A donor in a parabolic wire and a transverse magnetic field

The confinement has ω_x = 2 and ω_z = 2, and B = 1 lies along z. In effective atomic units and without spin, H = ½(p + A)² + 2x² + 2z² − 1/r, with A = (0, x, 0). Enclose E, the lowest level with even parity under (x, y) → (−x, −y) and odd parity under z → −z, in the 3D continuum.

Bounds, including intermediate ones, are rounded outwards (lower ones down, upper ones up). Gaps and percentages come from the printed numbers.

Expanded, H = H₀ − 1/r with H₀ = ½p² + 2.5x² + 2z² + x p_y. Its normal modes have Ω⁴ − 5Ω² = 0, or Ω = 0 and 2.236; Ω = 2 along z, with one quantum of 2 for the odd parity. So its spectrum in the sector starts at E₀ ≈ 4.118.

By the diamagnetic inequality in the half-space z > 0, 0.11(p + A)² − 1/r ≥ −0.125/0.22. The rest of H is at least 3.6149, so E ≥ 3.0467. Giving 0.115p² to the attraction puts its level n = 2 at −0.125/0.23. Then H₀ − 0.115p² has Ω⁴ − 3.85Ω² = 0, or Ω = 0 and 1.962; Ω = 1.755 along z, with one quantum of 1.755 for the odd parity, so it's at least 3.6135. Together, E ≥ 3.0700. From above, the trial function r e^(−λr) with nℓ, m = 2p, 0 has ⟨H⟩ = 0.5λ² − 0.5λ + 12.75/λ², and λ = 2.4 gives E ≤ 3.8936.

To prove E ≥ ε, show that H − ε has no negative eigenvalue. For a share t of the kinetic energy, write H − ε = [t(p² + λ²)/2 − 1/r] + W. The bracket is diagonal in the Sturmians, which are Coulomb functions with the common exponent λ and ⟨1/r⟩ = 1. Its entries are tλn − 1, with n = radial nodes + ℓ + 1, so only the first few are negative. If W ≥ 0, then W ≥ WP(PWP)⁻¹PW for any projector P (Aronszajn), and with P on a few Sturmians that leaves a finite matrix. For one function φ, with w = ⟨s, Wφ⟩ on each Sturmian s, the determinant changes sign, so that one negative eigenvalue is lifted, if ⟨φ, Wφ⟩ + Σw²/(tλn − 1) < 0. Sturmians left out of a table have w = 0.

Take t = 0.181, λ = 2.5 and ε = 3.16. Then H₀ − 0.0905p² has Ω⁴ − 4.095Ω² = 0, or Ω = 0 and 2.02361; Ω = 1.80997 along z, with one quantum of 1.80997 for the odd parity, so it's at least 3.7267. That is at least ε + tλ²/2 = 3.725625, so W ≥ 0. For the single Sturmian φ with nℓ, m = 2p, 0,
  Wφ = [4.095/r − 6.285 + 2.5x² + 2z² + x p_y]φ.
The table has each operator's element between s and φ at λ = 1. By scaling, w is their sum with the weights −6.285/2.5 = −2.514, 2.5/2.5³ = 0.16, 2/2.5³ = 0.128 and 1/2.5 = 0.4, plus 4.095 for s = φ.
s (nℓ, m) | overlap | x² | z² | x p_y | w | tλn − 1 | w²/(tλn − 1)
2p, 0 | 2 | 3 | 9 | 0 | 0.6990 | −0.095 | −5.143
3p, 0 | −1 | −9/2 | −27/2 | 0 | 0.06600 | 0.3575 | 0.01218
4p, 0 | 0 | 9√10/10 | 27√10/10 | 0 | 1.548 | 0.81 | 2.958
4f, 2 | 0 | 2√3 | 0 | √3/2 | 0.9007 | 0.81 | 1.002
4f, 0 | 0 | −6√10/5 | 12√10/5 | 0 | 0.3643 | 0.81 | 0.1638
4f, −2 | 0 | 2√3 | 0 | −√3/2 | 0.2078 | 0.81 | 0.05331
5p, 0 | 0 | −3√5/10 | −9√5/10 | 0 | −0.3649 | 1.2625 | 0.1055
5f, 2 | 0 | −√6/2 | 0 | 0 | −0.1960 | 1.2625 | 0.03043
5f, 0 | 0 | 3√5/5 | −6√5/5 | 0 | −0.1288 | 1.2625 | 0.01314
5f, −2 | 0 | −√6/2 | 0 | 0 | −0.1960 | 1.2625 | 0.03043
The last column and ⟨φ, Wφ⟩ = 0.6990 add up to −0.075 < 0. That lifts the bracket's only negative entry, so E ≥ 3.16.

Now P takes all Sturmians with n ≤ N. The upper bound is Rayleigh–Ritz's in the same shells, with its own λ, and both are checked in interval arithmetic.
N | functions | λ | t | lower | upper | gap/binding | seconds, given λ
2 | 1 | 2.7 | 0.163 | 3.17 | 3.90 | 0.89 | 0.03
3 | 2 | 3.5 | 0.113 | 3.18 | 3.63 | 0.55 | 0.04
4 | 6 | 2.9 | 0.14 | 3.230 | 3.41 | 0.22 | 0.03
6 | 19 | 4 | 0.085 | 3.259 | 3.326 | 0.082 | 0.03
8 | 44 | 4 | 0.082 | 3.285 | 3.3080 | 0.028 | 0.04
11 | 110 | 4 | 0.081 | 3.2965 | 3.3016 | 0.0062 | 0.1
15 | 280 | 4 | 0.081 | 3.29958 | 3.30013 | 6.7e-4 | 0.3
18 | 489 | 5 | 0.056 | 3.299894 | 3.299991 | 1.2e-4 | 0.9
With E₀ ≈ 4.11803399, the binding energy obeys 0.818042 ≤ E₀ − E ≤ 0.818140, and relative gaps use its lower end. The earlier lower bounds fall short of the best upper one by 31% (diamagnetic inequality), 28% (shared kinetic energy) and 17% (one-function projection).

Keeping only the lowest angular momenta, at N = 15 and the same λ, with t searched afresh:
max ℓ | its weight in ψ at N = 18 (uncertified) | lower | upper
1 | 0.8705 | 3.19 | 3.56
3 | 0.1065 | 3.259 | 3.358
5 | 0.0183 | 3.282 | 3.317
7 | 0.0036 | 3.2933 | 3.3048
9 | 7.8e-4 | 3.2975 | 3.3015

The best Ritz function's moments (uncertified), with the first trial's in brackets, are ⟨1/r⟩ ≈ 0.980 (1.20), ⟨x²⟩ ≈ 0.216 (0.260), ⟨y²⟩ ≈ 0.802 (0.260), ⟨z²⟩ ≈ 0.690 (0.781) and ⟨L_z⟩ ≈ 0.122 (0).

Other levels, bounded the same way:
sector | level | lower | upper | level − E ≥ | ≤
even m, even in z | 1 | 0.78518 | 0.78522 | −2.51482 | −2.51467
odd m, even in z | 1 | 1.713 | 1.730 | −1.587 | −1.569

Varying a factor on the confining frequencies:
factor | E₀ | binding at least | at most
0.3 | 1.483 | 0.57775 | 0.57788
0.7 | 2.960 | 0.72958 | 0.72989
1 | 4.118 | 0.81804 | 0.81814
1.4 | 5.687 | 0.9183 | 0.9199